How a potential on H polarizes the rest of the methyl anion

The methyl anion, CH₃⁻, has three equal bonds from C, spaced evenly about the z axis at the polar angle ∠HCz, one of them in the yz plane. It has C–H = 1.14 Å and ∠HCz = 62°. Ĥ is the Coulomb Hamiltonian of 8 electrons (2 more are frozen) in 7 orbitals: 2a₁² 1e⁴ 3a₁² of Hartree–Fock (RHF) in aug-cc-pVDZ, and the 3 virtual combinations closest to the STO-3G space. Its rounded integrals define a finite-basis problem, not the continuum one. Energies are in Eh, with totals counted from E(RHF) = −39.508 Eh. The Fock levels are 2a₁ −0.615 (54% on C), 1e −0.234 (54% on H), 3a₁ −0.046 (94% on C), 2e 0.873 (54% on C) and 4a₁ 0.942 (52% on C). Percentages are uncertified weights of orbitals on sets of like atoms and, below, of vectors in excitations i → a of the RHF determinant (only the largest are listed).

ψ is the lowest of 260 ¹A′ states (in Cs), with energy E₀. Let O_b be the number of valence electrons on atom b, in Löwdin-orthogonalized projections of the valence STO-3G functions. Adding −εO_a to Ĥ, where a is one of the H atoms, changes ⟨O_b⟩ by εR_b to first order. Bound R_b, first when b is one of the H atoms, 2 bonds away. Bounds are rounded outwards. Widths are taken from the printed bounds; other table entries, intermediate steps and diagnostics use unrounded values.

As an exception, the self-response's ratio to the uncoupled one comes from the printed numbers. Its range is rounded outwards.

R_b = 2⟨f|K⁻¹|g⟩, where K = Ĥ − E₀, and f and g are the parts of O_aψ and O_bψ orthogonal to ψ. An untimed diagonalization, then verified, supplies ψ and the gap in K ⪰ Δ for each symmetry in which f has a part:
symmetry | states | lowest state | Δ | f consists of | ‖f‖ | ‖g‖ | ⟨f, g⟩
¹A′ | 259 | 93% 3a₁ → 2e | 0.557 | 52% 1e → 2e and 18% 2a₁ → 4a₁ | 0.4373 | 0.6372 | −0.0235
¹A″ | 230 | 93% 3a₁ → 2e | 0.557 | 33% 1e → 4a₁ and 32% 1e → 2e | 0.4635 | 0 | 0

For any x and y, with residuals r = f − Kx and s = g − Ky, J = ⟨f, y⟩ + ⟨x, s⟩ is off by ⟨r|K⁻¹|s⟩. As ‖2K⁻¹ − 1/Δ‖ ≤ 1/Δ, R_b lies in 2J + (⟨r, s⟩ ± ‖r‖‖s‖)/Δ, summed over symmetries (Barnsley–Robinson). With x = y = 0 this is (−0.02354 ± 0.4373×0.6372)/0.557 ≈ [−0.55, 0.46]. Taking x = f/ω, with f's mean excitation energy ω = 0.992 and 0.885, and y likewise, gives −0.0967 + (0.0008459 ± 0.08166×0.1187)/0.557 ≈ [−0.113, −0.077]. Later rows make J stationary in larger spaces: the span of O_cψ over all atoms c, or excitations of the determinant. Widths are relative to the uncertified R_b = −0.0978.
x and y | dimension | ms | 2J | centre shift | ± | R_b | relative width | R_a
x = y = 0 | 0 | 2 | 0 | −0.042 | 0.5 | [−0.55, 0.46] | 1030% | [0.00, 1.46]
x ∝ f, y ∝ g | 2 | 2 | −0.0967 | 0.0015 | 0.0174 | [−0.113, −0.077] | 37% | [0.870, 0.916]
span of all O_cψ | 3 | 3 | −0.0967 | −0.0011 | 0.0138 | [−0.112, −0.083] | 30% | [0.873, 0.914]
singles | 12 | 4 | −0.105 | 0.021 | 0.099 | [−0.19, 0.02] | 215% | [0.83, 1.10]
up to doubles | 90 | 4 | −0.107 | 0.024 | 0.09 | [−0.18, 0.01] | 194% | [0.84, 1.08]
up to triples | 254 | 5 | −0.09829 | 0.0018 | 0.00312 | [−0.0997, −0.0933] | 6.5% | [0.8929, 0.9002]
up to quadruples | 419 | 8 | −0.09813 | 0.00123 | 0.00159 | [−0.0985, −0.0953] | 3.3% | [0.8935, 0.8970]
up to quintuples | 479 | 9 | −0.0978207 | 0.0000243 | 0.0000306 | [−0.097827, −0.097765] | 0.063% | [0.893978, 0.894045]

Pooling the symmetries, with one gap and total norms, would make the doubles' interval 1.3 times as wide. The 3 vectors made from the correlated ψ give an interval 6.6 times narrower than the 90 excitations of the determinant.

For all atoms, beside the uncertified sum over uncoupled RHF orbitals:
b | bonds from H | ⟨f, g⟩ | uncoupled | x ∝ f, y ∝ g | span of all O_cψ | up to quintuples | first of all the trial spaces to fix the sign
H | 0 | 0.4060 | 0.823 | [0.870, 0.916] | [0.873, 0.914] | [0.893978, 0.894045] | x ∝ f, y ∝ g
C | 1 | −0.3589 | −0.827 | [−0.725, −0.673] | [−0.721, −0.675] | [−0.69851, −0.69833] | x ∝ f, y ∝ g
H (×2) | 2 | −0.0235 | 0.002 | [−0.121, −0.075] | [−0.118, −0.077] | [−0.097830, −0.097763] | x ∝ f, y ∝ g

Alternation of the sign with the number of bonds provably fails at the H 2 bonds away. The uncoupled estimate has the wrong sign at the H 2 bonds away. By the best bounds on R_a, the self-response is 1.08 to 1.09 times the uncoupled one.